Classical Heisenberg spins on the stretched triangular lattice, with J₁, J₂, J₃, J₄ and J₅

The infinite stretched triangular lattice consists of the integer points (x, y) with x + y even, with metric R² = x² + 5y². Each site has a classical unit vector S in three dimensions, and H = Σ J Sᵢ·Sⱼ, counting each pair once, with couplings labelled by symmetry class.

class | R² | example | pairs per site
1 | 4 | (0,0) to (2,0) | 1
2 | 6 | (0,0) to (1,1) | 2
3 | 14 | (0,0) to (3,1) | 2
4 | 16 | (0,0) to (4,0) | 1
5 | 20 | (0,0) to (0,2) | 1

Bound the ground-state energy per site, E₀, for (J₁, J₂, J₃, J₄, J₅) = (4, −4, −1, −1, 1), (4, 3, 1, 3, −1), (6, −4, 1, 1, −1) and (−6, 1, 2, 1, 2).

Decimal bounds are rounded outwards (lower ones down, upper ones up). The field that saturates the spins is rounded up, and gaps come from the printed bounds.

The Luttinger–Tisza method relaxes |S| = 1 on every site to ⟨|S|²⟩ = 1 on average. The energy is then a quadratic form in Fourier modes, so E₀ ≥ min λ(k), where λ is Λ = ½ Σ J e^(ik·r), summed over the separations r. Here k·r = ux + vy.
Λ = J₁ cos 2u + 2J₂ cos u cos v + 2J₃ cos 3u cos v + J₄ cos 4u + J₅ cos 2v

Symmetric points of the zone give:
k₁ = (0°, 0°): J₁ + 2J₂ + 2J₃ + J₄ + J₅
k₂ = (90°, 90°): J₄ − J₁ − J₅
k₃ = (0°, 180°): J₁ − 2J₂ − 2J₃ + J₄ + J₅

For (4, −4, −1, −1, 1), in terms of each class's mean C = ⟨Sᵢ·Sⱼ⟩, the energy per site is E = 4C₁ − 8C₂ − 2C₃ − C₄ + C₅ ≥ −16. A squared sum of the spins a, b, c, … of a cluster is never negative, and averaging it over the cluster's symmetry images constrains these means. Brackets give the classes of its pairs. Elaborate squares can do better than simple ones, but are listed only where they match the best bound from λ.
On the 4-site cluster a (0,0), b (1,1), c (3,1), d (0,2) [bc in class 1; ab, bd in 2; ac, cd in 3; ad in 5], ⟨|b + c − a − d|²⟩ = 4 + 2C₁ − 4C₂ − 4C₃ + 2C₅, so L₁ = 2 + C₁ − 2C₂ − 2C₃ + C₅ ≥ 0.
On the parallelogram a (0,0), b (2,0), c (−1,1), d (1,1) [ab, cd in 1; ac, ad, bd in 2; bc in 3], ⟨|a + b − c − d|²⟩ = 4 + 4C₁ − 6C₂ − 2C₃, so L₂ = 2 + 2C₁ − 3C₂ − C₃ ≥ 0.
On the rhombus a (1,−1), b (0,0), c (2,0), d (1,1) [bc in 1; ab, ac, bd, cd in 2; ad in 5], ⟨|b + c − a − d|²⟩ = 4 + 2C₁ − 8C₂ + 2C₅, so L₃ = 2 + C₁ − 4C₂ + C₅ ≥ 0. So E + 6 = (1/4)L₁ + (3/2)L₂ + (3/4)L₃ + (1 − C₄) ≥ 0.
In floating point, λ = −6, −6, 14 at the symmetric points. The least found is −6, at k₁ and k₂.
Collinear spins at azimuth k·r on the site at r, with k = (0°, 0°), all at polar angle 90° (as whenever none is given), have C = (1, 1, 1, 1, 1) and E = −6. So E₀ = −6. Relative to the size of the upper bound, the gaps were 167% (bonds) and 0 (squares).

For (4, 3, 1, 3, −1), E = 4C₁ + 6C₂ + 2C₃ + 3C₄ − C₅ ≥ −16.
On a (−2,0), b (0,0), c (2,0), d (1,1) [ab, bc in 1; bd, cd in 2; ad in 3; ac in 4], L₄ = ⟨|a + b + 2c + d|²⟩ = 7 + 6C₁ + 6C₂ + 2C₃ + 4C₄ ≥ 0.
On (0,0), (2,0), (1,1) [ab in 1; ac, bc in 2], ⟨|a + b + 2c|²⟩ = 6 + 2C₁ + 8C₂, so L₅ = 3 + C₁ + 4C₂ ≥ 0.
On the sites of L₄, ⟨|a + b + c + d|²⟩ = 4 + 4C₁ + 4C₂ + 2C₃ + 2C₄, so L₆ = 2 + 2C₁ + 2C₂ + C₃ + C₄ ≥ 0.
On (0,0), (4,0), (1,1) [ac in 2; bc in 3; ab in 4], ⟨|2a + b + c|²⟩ = 6 + 4C₂ + 2C₃ + 4C₄, so L₇ = 3 + 2C₂ + C₃ + 2C₄ ≥ 0. So E + 81/11 = (3/11)L₄ + (4/11)L₅ + L₆ + (5/11)L₇ + (1 − C₅) ≥ 0.
Here λ = 14, 0, −2 at the symmetric points. A numerical search suggests the line k = (q, 180°). Along it, with t = cos q, λ = 24t⁴ − 8t³ − 16t² − 2, which is least at t = 0.7157. The least found is −6.8314, at k = (44.3°, 180°). A grid of N steps along each reciprocal period misses at most B(2π/N)²/8, where B sums bounds on Λ's second derivatives in those phases. With B = 37, the grids N = 8, 64, 8192 (refined only where needed, in interval arithmetic) have the least λ = −6.82843, −6.82843, −6.8314, and so prove E₀ ≥ −9.7, −6.874, −6.8315.
Coplanar spins with k = (44.3°, 180°) have C = (0.02443, −0.71569, 0.68072, −0.99881, 1) and E ≤ −6.8314. So −6.8315 ≤ E₀ ≤ −6.8314. The gaps were 134% (bonds), 7.8% (squares) and 0.0015% (Luttinger–Tisza, all from the grid and rounding). The lower bound used only ⟨|S|²⟩ = 1, so it holds for every mode. The uniform mode has eigenvalue 14, so at magnetization M, E ≥ −6.8315 + 20.8315M², and a field h ≥ 41.67, which adds −hM, saturates the spins.

For (6, −4, 1, 1, −1), E = 6C₁ − 8C₂ + 2C₃ + C₄ − C₅ ≥ −18.
On the sites of L₅, L₈ = ⟨|a + b − c|²⟩ = 3 + 2C₁ − 4C₂ ≥ 0.
On (−2,0), (0,0), (2,0) [ab, bc in 1; ac in 4], L₉ = ⟨|a + b + c|²⟩ = 3 + 4C₁ + 2C₄ ≥ 0. So E + 21/2 = 2L₈ + (1/2)L₉ + 2(1 + C₃) + (1 − C₅) ≥ 0.
Here λ = 0, −4, 12 at the symmetric points. A numerical search suggests the line k = (q, 0). Along it, with t = cos q, λ = 8t⁴ + 8t³ + 4t² − 14t − 6, which is least at t = 1/2. The least found is −21/2, at k = (60°, 0°).
Coplanar spins with k = (60°, 0°) have C = (−1/2, 1/2, −1, −1/2, 1) and E = −21/2. So E₀ = −21/2. The gaps were 71% (bonds) and 0 (squares).

For (−6, 1, 2, 1, 2), E = −6C₁ + 2C₂ + 4C₃ + C₄ + 2C₅ ≥ −15.
On the sites of L₉, ⟨|2b − a − c|²⟩ = 6 − 8C₁ + 2C₄, so L₁₀ = 3 − 4C₁ + C₄ ≥ 0.
On (0,0), (1,1), (0,2) [ab, bc in 2; ac in 5], L₁₁ = ⟨|2a + 3b + 2c|²⟩ = 17 + 24C₂ + 8C₅ ≥ 0.
On (0,0), (3,1), (0,2) [ab, bc in 3; ac in 5], L₁₂ = ⟨|2a + 3b + 2c|²⟩ = 17 + 24C₃ + 8C₅ ≥ 0. So E + 37/4 = L₁₀ + (1/12)L₁₁ + (1/6)L₁₂ + 2(1 − C₁) ≥ 0.
Here λ = 3, 5, −9 at the symmetric points. A numerical search suggests the line k = (0, q). Along it, with t = cos q, λ = 4t² + 6t − 7, which is least at t = −3/4, where it is −37/4. The least found is −37/4, at k = (0°, 138.6°).
Coplanar spins with k = (0°, 138.6°) have C = (1, −0.75011107, −0.75011107, 1, 0.12533323) and E ≤ −9.2499. So −37/4 ≤ E₀ ≤ −9.2499. The gaps were 62% (bonds) and 0.0011% (squares, at the level of rounding).